Building a superpotential for the Hellmann pseudopotential in four dimensions, one function at a time

In the continuum in four dimensions, H = −½∇² + V(r) in atomic units, with V(r) = −1/r + 5e^(−2r)/r. Bound the lowest level E with ℓ = 0 and with ℓ = 2 by factorizing H. Errors are relative to the binding energy.

Bounds are rounded outwards (lower ones down, upper ones up). Errors come from the printed numbers, unless stated otherwise.

For ℓ = 0 and any φ(r), let A = d/dr − 3/(2r) + φ. On reduced radial functions H = ½A†A + L, where L = V + ½(φ′ + 3φ/r − φ²), so E ≥ inf L (Barta), as A†A ≥ 0. If the solution of Au = 0 has a finite norm and energy, it gives the upper bound ⟨L⟩. Maximizing inf L is a convex problem. Of 26 candidate terms, each step adds the one that does best and can be rounded and proved in interval arithmetic, with near ties going to the shorter formula. A few of the others, picked by rank, are compared with it, using unrounded and uncertified optima. The tables give each step's bounds, L at a few radii, and the time to round and prove the lower bound. Errors are measured from the middle of the node count's interval.

1. Alone, r/√(4 + r²) leaves an error of 8.6%. Using r e^(−0.2r) instead would make it 1.1 times as large, and using r/(25 + r²) instead would make it 1.2 times as large. With φ = 0.59r/√(4 + r²), L = −1/r + 1.18/√(4 + r²) − 0.17405r²/(4 + r²) − 0.295r²/(4 + r²)^(3/2) + 5e^(−2r)/r ≥ −0.181, tightest at r ≈ 2.5 and 9.3. Here u = r^(3/2) exp(−0.59√(4 + r²)).
2. Adding e^(−r) removes 50% of the error. That gain would be 27% as large with r e^(−r²), 13% with r e^(−r) and 2.0% with 1/√r. With φ = 0.574r/√(4 + r²) − 0.5e^(−r), L = −1/r + 1.148/√(4 + r²) − 0.164738r²/(4 + r²) − 0.287r²/(4 + r²)^(3/2) − 0.75e^(−r)/r + 0.25e^(−r) + 0.287r e^(−r)/√(4 + r²) + 5e^(−2r)/r − 0.125e^(−2r) ≥ −0.1738, tightest at r ≈ 1.8 and 7.1. Here u = r^(3/2) exp(−0.574√(4 + r²) − 0.5e^(−r)).
3. Adding r e^(−0.25r²) removes 69% of the error. That gain would be 74% as large with r e^(−r), 49% with e^(−0.5r) and 34% with 1/√r. With φ = 0.56r/√(4 + r²) − e^(−r) + 0.061r e^(−0.25r²), φ′ = 2.24/(4 + r²)^(3/2) + e^(−r) + 0.0305(2 − r²)e^(−0.25r²) and L ≥ −0.1689, tightest at r ≈ 3.1 and 6.6.

A validated node count gives −0.166656 < E < −0.166655.
step | lower | error | upper | error | L(1) | L(2.4) | L(3.9) | L(6) | L(10) | time
1 | −0.181 | 8.6% | −0.1593 | 4.4% | 0.143 | −0.180 | −0.178 | −0.179 | −0.179 | 20 ms
2 | −0.1738 | 4.3% | −0.1651 | 0.93% | −0.0222 | −0.1702 | −0.1700 | −0.1733 | −0.1729 | 40 ms
3 | −0.1689 | 1.3% | −0.16644 | 0.13% | −0.1347 | −0.1672 | −0.1679 | −0.1687 | −0.1673 | 60 ms

Refitting without one term multiplies the final unrounded error by 92 (r/√(4 + r²)), 5.8 (e^(−r)) and 3.3 (r e^(−0.25r²)).

For ℓ = 2, L = V + ½(φ′ + 7φ/r − φ²).

1. Alone, a constant leaves an error of 0.027%. Using 1/(50 + r) instead would make it 220 times as large, and using e^(−0.02r) instead would make it 270 times as large. With φ = 2/7, L = 5e^(−2r)/r − 2/49 ≥ −0.040817, tightest at r = ∞. Here u = r^(7/2) exp(−2r/7).

A validated node count gives −0.040805809 < E < −0.040805808.
step | lower | error | upper | error | L(5) | L(9) | L(13) | L(19) | L(30) | time
1 | −0.040817 | 0.027% | −0.04080540 | 0.0010% | −0.040771 | −0.040816 | −0.040816 | −0.040816 | −0.040816 | 5 ms

These factorizations alone put the excitation energy between 0.1256 and 0.1281.